Closed-form bounds for an acyclic C₁₃H₁₅ radical in the Hubbard model

The molecule is C₁₃H₁₅, with the SMILES [CH2]C(=C)C(C(=C)C=C)=C(C=C)C=C. Its 13 carbons, numbered in that order, have one π orbital each, and the 12 bonds are 1–2–3, 4–5–6, 7–8, 9–10–11, 12–13, 2–4, 4–9, 5–7 and 9–12. The Hamiltonian is H = −t Σ hᵢⱼ + U Σ nᵢ↑nᵢ↓, where hᵢⱼ = Σσ (c†ᵢσ cⱼσ + h.c.) hops along a bond. Here t = 1 and U = 8, so energies are in units of t.

We bracket E₀, the lowest energy of this finite lattice model with 13 π electrons, from the bond graph and its spectrum. Working figures are rounded, while bounds come from interval arithmetic.

Bounds are rounded outwards (lower ones down, upper ones up), and working figures to the nearest. Gaps and percentages come from the printed bounds.

The graph is bipartite, with the seven atoms 1, 3, 4, 6, 7, 10 and 12 on one sublattice and six on the other, so by Lieb's theorem the ground state has spin 1/2. Its adjacency matrix A has one zero eigenvalue, and the others are ±x, where y = x² solves y⁶ − 12y⁵ + 51y⁴ − 96y³ + 80y² − 26y + 2 = 0. So x = 2.29079, 1.68173, 1.50672, 1, 0.73819 and 0.33004. Dropping the repulsion gives E₀ ≥ −2Σx ≥ −15.095.

Langer and Mattis's bound splits H − 26 by spin, into two copies of Tσ + 2Σsᵢ(nᵢσ − ½), where Tσ is one spin's hopping and sᵢ = 2nᵢ,−σ − 1 = ±1 is conserved. With s the diagonal matrix of those signs, each is at least −½tr√(A² + 4 − 2(As + sA)). Changing sign on one sublattice reverses only the last term, so by concavity it can be dropped:
E₀ ≥ 26 − tr√(A² + 4) ≈ 26 − 2(3.0410 + 2.6131 + 2.5040 + 2.2361 + 2.1319 + 2.0270) − 2 = −5.1062, and the certified bound is E₀ ≥ −5.107.

Counting closed walks avoids the eigenvalues. From tr A² = 24, Jensen's inequality gives E₀ ≥ 26 − 13√(24/13 + 4) ≥ −5.433. The graph has 12 bonds, 15 two-bond paths, 18 three-bond paths and four three-armed stars, so tr A⁴ = 2×12 + 4×15 = 84 and tr A⁶ = 2×12 + 12×15 + 6×18 + 12×4 = 360. The Gauss rule with these moments of y = x² has nodes at the roots of 43y² − 222y + 132, 0.686 and 4.477, with weights 9.021 and 3.979. It can only overestimate √(y + 4), whose fourth derivative is negative, so E₀ ≥ −5.113, which recovers 98% of the 0.326 that Jensen lost.

For upper bounds, let the two spins fill the negative levels of −A with opposite staggered potentials ±Δ. At Δ = 3.8, with ω = √(x² + Δ²), each eigenvalue ±x contributes −x²/ω to the hopping energy and Δ/ω to the total staggered moment.

x | eigenvalues | ω | x²/ω | Δ/ω
2.29079 | 2 | 4.437 | 1.183 | 0.856
1.68173 | 2 | 4.156 | 0.681 | 0.914
1.50672 | 2 | 4.088 | 0.555 | 0.930
1.00000 | 2 | 3.929 | 0.255 | 0.967
0.73819 | 2 | 3.871 | 0.141 | 0.982
0.33004 | 2 | 3.814 | 0.029 | 0.996
0.00000 | 1 | 3.800 | 0.000 | 1.000

The hopping energy is −5.688, and the moment per atom is m = 0.9454. Each atom's double occupancy is (1 − mᵢ²)/4, and uneven moments only lower the total, so this spin-density wave's repulsion is at most 26(1 − m²) ≈ 2.762, and E₀ ≤ −2.925. A self-consistent unrestricted determinant reaches −2.941, with |n↑ − n↓| = 0.97 (1, 3, 6, 8, 11, 13), 0.94 (7, 10, 12) and 0.91 (2, 4, 5, 9) on the atoms in brackets.

A product of singlets puts the two-electron ground state on 2–3, 4–9, 5–6, 7–8, 10–11 and 12–13 (4 − √20 = −0.4721 each), and leaves one electron on atom 1. The other six bonds average to zero, so E₀ ≤ −2.832.

With the unrestricted determinant, −5.107 ≤ E₀ ≤ −2.941, a gap of 74% of that state's binding energy from separate atoms. The ground state is also a trial state at any other U′, with energy E₀ + (U′ − 8)D, where D = Σ⟨nᵢ↑nᵢ↓⟩. Langer and Mattis's bound is −9.114 at U′ = 3 and −1.777 at U′ = 26.5, so (−1.777 + 2.941)/18.5 ≤ D ≤ (−2.941 + 9.114)/5. The mean double occupancy D/13 therefore lies between 0.004 and 0.095.